Bounds on the magnetization curve of the spin-3/2 Heisenberg antiferromagnet on the pendant-spin square lattice, J = (1, 1)

Spins 3/2 sit on the infinite square lattice with one extra site hanging from every site. Its 2D cell has two sites (A, B), and A(1,0) is A shifted by (1,0) cells. Each cell's three bonds form two symmetry classes:
class 1, J₁ = 1: A–A(1,0), A–A(0,1) (making a connected net)
class 2, J₂ = 1: A–B (to the pendant sites, making dimers)
H = Σ J Sᵢ·Sⱼ − h Σ Sᶻᵢ counts each bond once, with ħ = 1. Bound the ground-state energy per site e at every h ≥ 0, and the field h* at which all spins become polarized.

Decimal bounds and ranges are rounded outwards (lower ends down, upper ends up). Gaps come from the rounded bounds.

Let c₁, c₂ be the mean of ⟨S·S⟩ over each class, and m that of ⟨Sᶻ⟩, which by site letter is m = (1/2)m(A) + (1/2)m(B). Then e = c₁ + (1/2)c₂ − hm. A piece with total spin T has Tᶻ ≤ T, so any rising line under its levels, plotted against T, is an operator inequality in Tᶻ. Averaged over the piece's symmetry copies, it holds for these means in any state. S₁, S₂, … are a piece's spins as listed, and a sum of spins shares its letter with its quantum number.

The bond A–A(1,0) has levels −15/4, −11/4, −3/4, 9/4 at T = 0, 1, 2, 3, so c₁ ≥ max[−15/4, 2m(A) − 15/4, 4m(A) − 19/4, 6m(A) − 27/4].
The bond A–B likewise gives c₂ ≥ max[−15/4, m(A) + m(B) − 15/4, 2m(A) + 2m(B) − 19/4, 3m(A) + 3m(B) − 27/4].
(a) On the square {A, A(1,1), A(1,0), A(0,1)} (opposite corners first), K = S₁+S₂, L = S₃+S₄ and T = K+L give K·L = (1/2)T(T+1) − (1/2)L(L+1) − (1/2)K(K+1). Its lowest level for each T is −12, −11, −9, −6, −2, 3, 9 at T = 0, 1, 2, 3, 4, 5, 6, and Tᶻ averages to 4m(A). So
  4c₁ ≥ max[−12, 4m(A) − 12, 8m(A) − 13, 12m(A) − 15, 16m(A) − 18, 20m(A) − 22, 24m(A) − 27].
(b) On the five-arm star {A, B, A(1,0), A(−1,0), A(0,1), A(0,−1)}, K = S₂+…+S₆ and T = S₁+K give S₁·K = (1/2)T(T+1) − (1/2)K(K+1) − 15/8. Its lowest level for each T is −15/4, −21/4, −27/4, −33/4, −39/4, −45/4, −51/4, −23/4, 9/4, 45/4 at T = 0, 1, 2, 3, 4, 5, 6, 7, 8, 9, and Tᶻ averages to 5m(A) + m(B). So
  4c₁ + c₂ ≥ max[−51/4, 35m(A) + 7m(B) − 219/4, 40m(A) + 8m(B) − 247/4, 45m(A) + 9m(B) − 279/4].
(c) On the four-arm star {A, A(1,0), A(−1,0), A(0,1), A(0,−1)}, K = S₂+S₃+S₄+S₅ and T = S₁+K give S₁·K = (1/2)T(T+1) − (1/2)K(K+1) − 15/8. Its lowest level for each T is −9/2, −6, −15/2, −9, −21/2, −5, 3/2, 9 at T = 1/2, 3/2, 5/2, 7/2, 9/2, 11/2, 13/2, 15/2, and Tᶻ averages to 5m(A). So
  4c₁ ≥ max[−21/2, (55/2)m(A) − 141/4, (65/2)m(A) − 163/4, (75/2)m(A) − 189/4].

Minimizing e under these, with c₁ ≤ 9/4, c₂ ≤ 9/4, |m(A)| ≤ 3/2 and |m(B)| ≤ 3/2, gives a broken line:
h | optimal c₁, c₂ | optimal m(A), m(B) | e ≥
0 to 1/2 | −9/4, −15/4 | 1/2, −1/2 | −33/8
1/2 to 1 | −5/2, −11/4 | 3/8, 5/8 | −31/8 − (1/2)h
1 to 2 | −21/8, −9/4 | 5/16, 15/16 | −15/4 − (5/8)h
2 to 6 | −21/8, −9/8 | 5/16, 3/2 | −51/16 − (29/32)h
6 to 9 | −9/4, −3/4 | 1/2, 3/2 | −21/8 − h
9 to 11 | −3/2, 0 | 3/4, 3/2 | −3/2 − (9/8)h
11 to 13 | −1/2, 3/4 | 1, 3/2 | −1/8 − (5/4)h
13 to 15 | 3/4, 3/2 | 5/4, 3/2 | 3/2 − (11/8)h
above 15 | 9/4, 9/4 | 3/2, 3/2 | 27/8 − (3/2)h
As e is concave in h, and its slope is at least −3/2, only the corners need proof, each by a positive combination of the inequalities. For example:
  h = 0: e = (1/4)c₂ + (1/4)(4c₁ + c₂) ≥ −15/16 − 51/16 = −33/8
  h = 6: e = 2(−m(B)) + (1/2)(c₂ − 2m(A) − 2m(B)) + (c₁ − 2m(A)) ≥ −3 − 19/8 − 13/4 = −69/8
  h = 15: e = 6(−m(B)) + (c₁ − 6m(A)) + (1/2)(c₂ − 3m(A) − 3m(B)) ≥ −9 − 27/4 − 27/8 = −153/8

Trial states give upper bounds. In the cone state the spins have azimuth 0° at A, 180° at B, advancing by 180° and 180° per cell along the axes, and one polar angle θ. So e ≤ −(27/8) sin²θ + (27/8) cos²θ − (3/2)h cos θ, which is least at cos θ = (1/9)h, up to 1.
State 1 has all spins up: c₁ = 9/4, c₂ = 9/4 and m = 3/2, so e ≤ 27/8 − (3/2)h.

The pieces are added one at a time below. Gaps are relative to 3.375, the size of the trial energy at h = 0. The last column is what the inequalities allow once e is at most the trial energy, before that is rounded.
h | e ≥ from bonds | with (a) | with (b) | with (c) | e ≤ | gap | m over its saturated value
0 | −5.625 | −4.875 | −4.125 | −4.125 | −3.375 (cone) | 22% | ≤ 0.55
2.5 | −6.500 | −5.750 | −5.625 | −5.454 | −3.895 (cone) | 46% | ≤ 0.79
5 | −8.375 | −7.750 | −7.750 | −7.719 | −5.458 (cone) | 67% | 0.19 to 0.91
7.5 | −10.625 | −10.125 | −10.125 | −10.125 | −8.062 (cone) | 61% | 0.37 to 0.99
10 | −13.125 | −12.750 | −12.750 | −12.750 | −11.625 (state 1) | 33% | 0.55 to 1.00
12.5 | −16.000 | −15.750 | −15.750 | −15.750 | −15.375 (state 1) | 11% | 0.71 to 1.00

Above h = 15 the lower bound equals the polarized state's energy, so h* ≤ 15. The cone is lower than that state up to h = 9. Small tilts εu, with u = 8, −1 on A, B and reversed with each step along the first or second axis, do better. As Σ(uᵢ − uⱼ)² is 512 and 81 by class, they change a cell's energy by ε²/2 times hΣSᵢuᵢ² − ΣJSᵢSⱼ(uᵢ − uⱼ)² = (195/2)h − 5337/4, which is negative for h < 1779/130. So 13.684 ≤ h* ≤ 15.000.